A moment hierarchy for spins 1/2 on a truncated heptagonal prism

All 42 sites have spin s = 1/2. H = Σ J Sᵢ·Sⱼ over 63 bonds:
J = 1 on the path 1–2–…–42, 1–3, 1–41, 2–11, 4–6, 5–29, 7–9, 8–26, 10–12, 13–15, 14–42, 16–18, 17–38, 19–21, 20–35, 22–24, 23–32, 25–27, 28–30, 31–33, 34–36, 37–39, 40–42
It has 4.4×10¹² states and 28 site symmetries. Enclose its ground-state energy E₀.

Bounds are rounded outwards (lower ones down, upper ones up). Gaps and percentages come from the printed bounds.

Luttinger–Tisza. The matrix J has det(x − J) = x⁷(x + 2)⁸(x − 3)(x² − x − 4)(x⁶ − 3x⁵ − 8x⁴ + 21x³ + 27x² − 38x − 41)²(x⁶ − 3x⁵ − 2x⁴ + 9x³ + x² − 6x − 1)². Its lowest eigenvalue is −2 (8-fold), so J + μ ⪰ 0 for μ = 2. Then H + ½Σ μSᵢ² is a sum of squares, and E₀ ≥ −½Σ μ s(s+1) = −½(42×2×0.75) ≥ −31.500. With s² instead, unentangled states have ⟨H⟩ ≥ −10.500.

Or split H into solvable pieces and their symmetry images, and add up the minima. S(A) sums the spins on the sites A:
  0.5 S₁·S(2,3,41) ≥ −0.5×(1/2)×(3/2 + 1) = −0.625 [28 images]
  0.5 S₂·S(1,3,11) ≥ −0.5×(1/2)×(3/2 + 1) = −0.625 [14 images]
Pairs in several pieces get their full J: 2×0.5 = 1 on 1–2, 1–3, 1–41, 2–11 (and pairs equivalent by symmetry). So E₀ ≥ −28×0.625 − 14×0.625 = −26.25. Luttinger–Tisza's optimum would make 0.5 S₁·S(2,3,41) ≈ −0.75, below its minimum.

Singlets on 1–41, 2–11, 3–4, 5–29, 6–7, 8–26, 9–10, 12–13, 14–42, 15–16, 17–38, 18–19, 20–35, 21–22, 23–32, 24–25, 27–28, 30–31, 33–34, 36–37, 39–40 give E₀ ≤ −21×0.75 = −15.75.

Matrix-product states of spin 0 keeping 10, 30, 100 and 300 multiplets (23 s) certify E₀ ≤ −19.008, −19.545, −19.565 and −19.567. From below, minimize ⟨H⟩ over moments that obey ⟨O†O⟩ ≥ 0 for O in a growing span of operators, and two commutator conditions that any ground state meets. Quadratics are Sᵢ·Sⱼ, Sᵢ×Sⱼ and the symmetric traceless tensors SᵢᵃSⱼᵇ. Gaps are relative to the best trial energy, −19.567:
  the identity and the 42 spins, which is Luttinger–Tisza with the best μ (42 moments, <0.1 s): E₀ ≥ −31.500, gap 61%
  + quadratics on the 63 bonds (292 moments, 0.2 s): E₀ ≥ −20.428, gap 4.4%
  + quadratics on 147 pairs within distance 2 (1174 moments, 4 s): E₀ ≥ −20.295, gap 3.7%
  + ⟨[H, Sᵢ·Sⱼ×Sₖ]⟩ = 0 on connected sites (1174 moments, 3 s): E₀ ≥ −20.294, gap 3.7%
  + ⟨[O†, [H, O]]⟩ ≥ 0 on bonds (1174 moments, 5 s): E₀ ≥ −20.147, gap 3.0%
  + Sᵢ(Sⱼ·Sₖ) and Sᵢ·Sⱼ×Sₖ on connected sites (3856 moments, 30 s): E₀ ≥ −19.679, gap 0.57%
So −0.4686 ≤ E₀/42 ≤ −0.4658. Entanglement gains at least −10.5 + 19.567 = 9.067, and the enclosure's width, 0.112, is 1.2% of that.

The quadratics gain 11.205 in reaching −20.295. That bound falls to −20.327 (under 1% of the gain lost) without Sᵢ·Sⱼ, falls to −21.191 (8% of the gain lost) without Sᵢ×Sⱼ and falls to −20.322 (under 1% of the gain lost) without the tensors.

Uncertified mean ⟨Sᵢ·Sⱼ⟩ in the last relaxation (trial state in brackets), for 203 of the 861 pairs:
  distance 1: −0.189 (−0.181) on 28 pairs like 1–2, −0.145 (−0.151) on 14 pairs like 1–3, −0.596 (−0.596) on 14 pairs like 1–41, −0.575 (−0.580) on 7 pairs like 2–11
  distance 2: 0.089 (0.098) on 28 pairs like 1–4, 0.112 (0.111) on 28 pairs like 1–11, 0.114 (0.112) on 28 pairs like 1–42
  distance 3: −0.040 (−0.028) on 14 pairs like 1–5
  distance 4: 0.009 (0.022) on 28 pairs like 1–7
  distance 5: 0.001 (−0.011) on 14 pairs like 1–8
The pieces' gap of 34% arises as the trial state's unrounded correlations give 0.5 S₁·S(2,3,41) ≈ −0.46 against −0.625 and 0.5 S₂·S(1,3,11) ≈ −0.47 against −0.625.

With ⟨H⟩ at most the trial energy, quadratics and commutators certify that in any ground state ⟨Sᵢ·Sⱼ⟩, averaged over the 14 pairs like 1–3, is in [−0.403, 0.014], which leaves its sign open. Likewise S(S+1) ≤ 15.9, so the total spin is at most 3.